Bounds on the spread of a π₆ hole in phenothiazine

Phenothiazine, C₁₂H₉NS, has the SMILES c1ccc2c(c1)Nc1ccccc1S2, whose order numbers its heavy atoms. It is held planar, with these (y, z) in Å and their images under y → −y: C1 (3.67, −0.70), C2 (3.80, 0.69), C3 (2.65, 1.48), C4 (1.37, 0.91), C5 (1.25, −0.49), C6 (2.40, −1.28), N7 (0, −1.11), S14 (0, 1.99). Hydrogens lie on the outer bisectors, with C–H = 1.09 Å and N–H = 1.01 Å. Ĥ is the Coulomb Hamiltonian of 8 of its 16 valence π electrons (96 electrons in all are frozen) in 8 orbitals: π₅² π₆² π₇² π₈² of Hartree–Fock (RHF) in 6-31G, and the lowest 4 of the 6 virtual π combinations closest to the STO-3G space. Its rounded integrals define a finite-basis problem, not the continuum one. Energies are in eV, with totals counted from E(RHF) = −911.394 Eh. The Fock levels are π₅ −9.62 (16% each on C13 and C4), π₆ −9.52 (17% each on C11 and C2), π₇ −8.42 (15% each on C6 and C9), π₈ −6.78 (24% on S14), π₉ 5.45, π₁₀ 5.92 (17% each on C12 and C3), π₁₁ 6.19 (14% each on C12 and C3) and π₁₂ 7.15 (16% each on C11 and C2). Percentages are uncertified weights of orbitals on atoms and, below, of vectors in excitations i → a of the RHF determinant (only the largest are listed).

ψ is the lowest of 900 ¹A₁ states (in C₂v). An electron is suddenly removed from π₆. Bound the probability F(t) that the ion is left less than t above ψ, from k Lanczos steps on the normalized hole state. Their diagonal and off-diagonal elements a_k and b_k are fixed by its first 2k energy moments (ψ comes from an untimed, verified diagonalization). Bounds are rounded outwards. Widths are taken from the printed bounds; other table entries, intermediate steps and diagnostics use unrounded values.

The π₆ spin orbital has occupation 0.9798, and its hole spreads over 1176 ²A₂ states with mean a₁ = 9.914, against Koopmans' 9.52. The variance, b₁² = 1.051², is 26% π₇ π₈ → π₁₀, 16% π₇ π₈ → π₉ and 15% π₇² → π₉. By Cantelli, F(6) ≤ 1.051²/(1.051² + 3.914²) ≈ 0.068 and F(18) ≥ 8.086²/(1.051² + 8.086²) ≈ 0.983.

With a₂ = 19.036 and b₂ = 5.608, the orthonormal polynomials at t = 12 are p₁ = 2.086/1.051 = 1.9848 and p₂ = (−7.036×1.9848 − 1.051)/5.608 = −2.6776. So a line at 12 can hold at most 1/(1 + 1.9848² + 2.6776²) ≈ 0.083. It does so when the Lanczos matrix is extended to 3×3 with the diagonal element 12 − 5.608×1.9848/(−2.6776) ≈ 16.2, which gives the rounded weights 0.9136 at 9.7, 0.0826 at 12 and 0.0038 at 23.4. By the Chebyshev–Markov–Stieltjes inequalities, its weight below t, without and with that line, encloses the true one: F(12) is in [0.913, 0.997]. No gap is needed.

The chain goes on with (a, b) = (26.7, 6.3), (29.9, 11.2), …, and 32 steps take 34 ms. The table bounds F(t), and its last row the most that any cell of a fine partition of the energy axis can hold:
t | k = 1 | k = 2 | k = 4 | k = 8 | k = 16 | k = 32
6 | [0, 0.068] | [0, 0.012] | [0, 0.001] | [0, 0.001] | [0, 0.001] | [0, 0.001]
8 | [0, 0.232] | [0, 0.064] | [0, 0.004] | [0, 0.001] | [0, 0.001] | [0, 0.001]
9 | [0, 0.570] | [0, 0.276] | [0, 0.027] | [0, 0.002] | [0, 0.001] | [0, 0.001]
10 | [0.006, 1] | [0.091, 0.995] | [0.657, 0.980] | [0.928, 0.976] | [0.945, 0.975] | [0.974, 0.975]
11 | [0.515, 1] | [0.789, 0.996] | [0.952, 0.982] | [0.970, 0.976] | [0.973, 0.975] | [0.974, 0.975]
12 | [0.797, 1] | [0.913, 0.997] | [0.966, 0.983] | [0.972, 0.978] | [0.973, 0.976] | [0.974, 0.975]
14 | [0.937, 1] | [0.964, 0.998] | [0.973, 0.991] | [0.973, 0.989] | [0.974, 0.984] | [0.977, 0.979]
18 | [0.983, 1] | [0.983, 1] | [0.990, 1] | [0.992, 1] | [0.995, 0.999] | [0.995, 0.998]
any one line | ≤ 1 | ≤ 1.00 | ≤ 0.98 | ≤ 0.98 | ≤ 0.98 | ≤ 0.89

Diagonalization (uncertified) finds the main lines 0.89 at 9.75 (84% π₆ hole), 0.088 at 9.88 (84% π₅ hole) and 0.013 at 15.12 (32% π₇ π₈ → π₉). By k = 32, at least 11% of the π₆ hole is provably outside its strongest line.

For each hole, the same bounds on F at a window's two ends bound the weight in it:
hole | occupation | a₁ | b₁ | k | heaviest Ritz line | window | weight in it
π₅ | 0.980 | 10.01 | 1.05 | 32 | 0.895 at 9.88 | 8 to 12 | [0.978, 0.979]
π₆ | 0.980 | 9.91 | 1.05 | 32 | 0.886 at 9.75 | 8 to 12 | [0.974, 0.975]
π₇ | 0.980 | 8.79 | 1.50 | 32 | 0.976 at 8.57 | 7 to 11 | [0.975, 0.976]
π₈ | 0.982 | 7.11 | 1.85 | 32 | 0.975 at 6.83 | 5 to 9 | [0.975, 0.976]